Consistent marginals for the spin-1 Heisenberg chain with single-ion anisotropy

Each site n ∈ ℤ has a spin Sₙ of length 1 (ħ = 1), and

H = Σₙ [Sₙ·Sₙ₊₁ − (Sᶻₙ)²].

Bound the ground-state energy per site, e, by requiring a cluster's density matrix to look translation invariant.

Gaps and percentages come from the printed, rounded numbers, unless stated otherwise.

On S₁…S₅, sharing each term equally among its copies gives

K = (1/4) (S₁·S₂ + S₂·S₃ + S₃·S₄ + S₄·S₅) − (1/5) [(Sᶻ₁)² + (Sᶻ₂)² + (Sᶻ₃)² + (Sᶻ₄)² + (Sᶻ₅)²],

whose translates add up to H. The lowest sectors of K begin at −2.091 for total Sᶻ = 0 (51 states), −2.2704 for ±1 (45) and −1.770 for ±2 (30). So e ≥ −2.2704 (bounds are verified and rounded outwards). Averaged over translations, the true state has the same reduced density matrix (marginal) on S₁…S₄ and S₂…S₅, and minimizing ⟨K⟩ under that condition raises the bound to −2.2312. To see what matters, each row below requires one more operator to have the same mean on all its copies in the cluster. Each was picked for its gain and simplicity, from up to 13 tried at that step. Any last rows that gained almost nothing are left out.

operator | copies' means in the previous optimal density matrix | e ≥ | part of the full gain so far | lost if only this row is dropped (from unrounded values)
SᶻₙSᶻₙ₊₂ | 0.76, 0.66, 0.76 | −2.2452 | 64% | 3%
(Sᶻₙ)² | 0.919, 0.868, 0.877, 0.868, 0.919 | −2.2356 | 89% | 32%
Sₙ·Sₙ₊₁ | −1.396, −1.316, −1.316, −1.396 | −2.2326 | 96% | 8%

The multipliers of these conditions add terms that cancel between translates. Rounded, they give the certificate

K′ = 0.2 S₁·S₂ + 0.3 S₂·S₃ + 0.3 S₃·S₄ + 0.2 S₄·S₅ − 0.3 (Sᶻ₂)² − 0.4 (Sᶻ₃)² − 0.3 (Sᶻ₄)² + 0.1 Sᶻ₁Sᶻ₃ − 0.2 Sᶻ₂Sᶻ₄ + 0.1 Sᶻ₃Sᶻ₅.

The lowest sectors of K′ begin at −2.205 for total Sᶻ = 0, −2.23393 for ±1 and −1.913 for ±2. So e ≥ −2.2340. The last row's −2.2326 uses the multipliers before rounding, and the full −2.2312 uses all the conditions, in separate certificates.

Matrix-product states of bond dimension χ give e ≤ −2.204 (χ = 2), −2.213 (χ = 4) and −2.214 (χ = 8 to 32). The best product state found has −2.000, so the correlation energy is about 0.214. The table's three lower bounds impose no condition, equal means for the terms of H, and equal marginals. The gap from the third to −2.214 is given relative to the correlation energy.

cluster | states | no condition | terms of H | marginals | gap | time
S₁S₂ | 9 | −2.733 | −2.733 | −2.733 | 243% | 0.3 s
S₁S₂S₃ | 27 | −2.323 | −2.288 | −2.288 | 35% | 0.05 s
S₁…S₄ | 81 | −2.322 | −2.272 | −2.272 | 27% | 0.1 s
S₁…S₅ | 243 | −2.2704 | −2.234 | −2.2312 | 8.0% | 0.3 s

Hence −2.2312 ≤ e ≤ −2.214. The lower bound comes from the marginals on S₁…S₅, by a separate certificate that is not printed. On S₁…S₅, operators outside H close 14% of the gap left at −2.234.

uncertified mean | optimum on 5 spins | trial state
Sₙ·Sₙ₊₁ | −1.346 | −1.309
(Sᶻₙ)² | 0.885 | 0.906
SᶻₙSᶻₙ₊₂ | 0.738 | 0.786

The optimum has entropy 1.16 bits on S₁…S₅ but 1.58 on S₁…S₄, a drop that no translation-invariant state can have.

With coefficient g on O = (Sᶻₙ)², equal marginals within S₁…S₅ and freshly optimized trial states with χ ≤ 16 give:

g | e ≥ | e ≤ | product state | gap | ⟨O⟩ at the optimum | in the trial state
−0.25 | −1.613 | −1.577 | −1.250 | 11% | 0.743 | 0.744
−0.5 | −1.807 | −1.776 | −1.500 | 11% | 0.805 | 0.837
−1 | −2.2312 | −2.214 | −2.000 | 8.0% | 0.885 | 0.906
−1.5 | −2.6854 | −2.6764 | −2.5000 | 5.1% | 0.927 | 0.937
−2 | −3.1550 | −3.1497 | −3.0000 | 3.5% | 0.950 | 0.955